²³F in the d5/2–s1/2–d3/2 shell model with a contact force

²³F is modelled as one proton and six neutrons outside an inert ¹⁶O core, in the finite basis of the orbits 0d5/2, 1s1/2 and 0d3/2 at ε = 0, 0.9 and 5.1 MeV. They interact only through the contact force −C b³ δ(r₁ − r₂), for oscillator orbitals of length b, with C = 80 MeV. Bound the ground-state energy E, the lowest of 1,469 levels.

Bounds are rounded outwards (lower ones down, upper ones up). Gaps come from the printed numbers, and each set of other percentages is rounded to sum to 100%, counting any unlisted rest.

Diagonal elements of the interaction V, in MeV:
d5/2–d5/2, J = 0…5: −4.00, −2.17, −0.91, −1.22, −0.38, −1.90
d5/2–s1/2, J = 2, 3: −0.63, −1.59 (T = 0) and −0.95, 0 (T = 1)
d5/2–d3/2, J = 1…4: −4.80, −1.90, −0.99, −1.90 (T = 0) and 0, −0.46, 0, −1.52 (T = 1)
s1/2–s1/2, J = 0, 1: −3.25, −3.25
s1/2–d3/2, J = 1, 2: −1.59, −0.95 (T = 0) and 0, −0.63 (T = 1)
d3/2–d3/2, J = 0…3: −2.67, −1.60, −0.53, −1.60
Between J = 0 pairs in d5/2, s1/2, d3/2, V ≈ [−4.00, −1.37, −3.27; −1.37, −3.25, −1.12; −3.27, −1.12, −2.67].

Average over all determinants of protons (d5/2)¹, neutrons (d5/2)⁶. Pair counts times means of the unrounded V, isospin 0 then 1, are 3.5·(−1.7143) + 17.5·(−0.8000) for d5/2–d5/2. With Σε = 0, this centroid gives E ≤ −20.00.

H is the sum over 21 pairs of V + (ε₁ + ε₂)/6, whose lowest eigenvalues, with their (J, T), are at least −6.878 (0, 1), −6.831 (1, 0), −2.723 (3, 0) and −2.460 (2, 1). So E ≥ 21·(−6.878) ≥ −144.44. By Sasaki's bound one pair state holds at most (7 − 1)/2 = 3 pairs, so filling the multiplets gives E ≥ 9·(−6.878) + 9·(−6.831) + 3·(−2.723) ≥ −131.55.

Minimizing ⟨H⟩ over two-body density matrices that obey necessary conditions gives a lower bound. Coupled to good angular momentum, the matrix has 63 entries, with ⟨T²⟩ ≥ 35/4. D, Q and G require ⟨O†O⟩ ≥ 0 for O = aa, a†a† and a†a, and T1 and T2 require ⟨O†O + OO†⟩ ≥ 0 for a†a†a† and a†a†a, in blocks labelled by the rank and isospin of O. Where a row's optimum clearly violates a block not yet imposed, one is named. The last row gives up isospin averaging, to fix exactly Z = 1 valence proton.
conditions | blocks, largest size | E ≥ | gap | violated eigenvalue | time
D | 10, 5 | −144.43 | 2525% | G(1, 0): −1.7 | 30 ms
DQ | 20, 5 | −144.43 | 2525% | G(1, 0): −1.7 | 40 ms
DG | 22, 8 | −35.04 | 217% | T2(3/2, 1/2): −0.17 | 80 ms
DQG | 32, 8 | −35.04 | 217% | T2(3/2, 1/2): −0.17 | 80 ms
+T1 | 45, 22 | −35.04 | 217% | T2(3/2, 1/2): −0.17 | 0.2 s
+T2 | 60, 66 | −31.16 | 135% | – | 1 s
+sharp Z | 64, 130 | −26.01 | 27% | – | 22 s
From above, Hartree–Fock (0.1 s) gives −20.28 and diagonalization (1,469 states, 40 ms) gives −24.74. So −26.01 ≤ E ≤ −24.74 MeV, with the lower bound from the +sharp Z row, whose own certificate isn't printed. Gaps to that upper bound are shares of 4.74 MeV, the trial state's gain below the centroid.

In the trial state, the DQG certificate's squares make up its gap of 10.30 MeV (D 58%, G 42%). Of its 12 G blocks, these matter most. Listed, from unrounded values, are the lowest eigenvalue at the DQ optimum, the MeV lost if the block is dropped, its squares' value in the trial state, and the main transitions in its leading square.
block | eigenvalue | loss | value | transitions
(1, 0) | −1.70 | 18 | 1.95 | 49% d3/2→d5/2, 16% s1/2→s1/2, 14% d5/2→d5/2
(3, 0) | −1.70 | 9.6 | 1.40 | 34% d3/2→d3/2, 32% d3/2→d5/2, 32% d5/2→d5/2
(2, 0) | −1.58 | 4.3 | 0.78 | 44% d3/2→s1/2, 27% s1/2→d5/2, 21% d5/2→s1/2
(2, 1) | −0.32 | 0.0061 | 0.17 | 55% d3/2→s1/2, 17% s1/2→d5/2, 17% d3/2→d5/2

The orbits' occupations (uncertified), and the number of pairs in the fullest J = 0 isotriplet, with I the total spin:
optimum | d5/2 | s1/2 | d3/2 | pairs | ⟨I²⟩
DQ | 4.08 | 1.18 | 1.75 | 21.00 | −215.5
DQG | 4.55 | 1.51 | 0.93 | 1.21 | 0.2
+T1 | 4.55 | 1.51 | 0.93 | 1.21 | 0.2
+T2 | 4.76 | 1.50 | 0.74 | 1.74 | 0.6
Hartree–Fock | 6.80 | 0.16 | 0.04 | 1.10 | 10.1
diagonalization | 5.45 | 1.00 | 0.55 | 1.66 | 8.8
The +T2 optimum is still no state, as an odd number of nucleons has ⟨I²⟩ ≥ 3/4.

The lowest level of each of these spins, with the same H, has these two lower bounds and upper bound:
I | DQG | +T2, proton number fixed exactly | E ≤
1/2 | −35.01 | −25.85 | −24.65
3/2 | −34.70 | −26.01 | −21.26
5/2 | −34.04 | −25.68 | −24.74
7/2 | −33.06 | −24.85 | −20.90
9/2 | −31.78 | −23.56 | −20.84
11/2 | −30.20 | −21.80 | −18.69
13/2 | −28.32 | −19.50 | −17.20
These figures can't order I = 1/2, 3/2 or 7/2 against I = 5/2. Above the I = 5/2 level, I = 9/2 lies at 1.18 to 4.84, I = 11/2 lies at 2.94 to 6.99 and I = 13/2 lies at 5.24 to 8.48 MeV.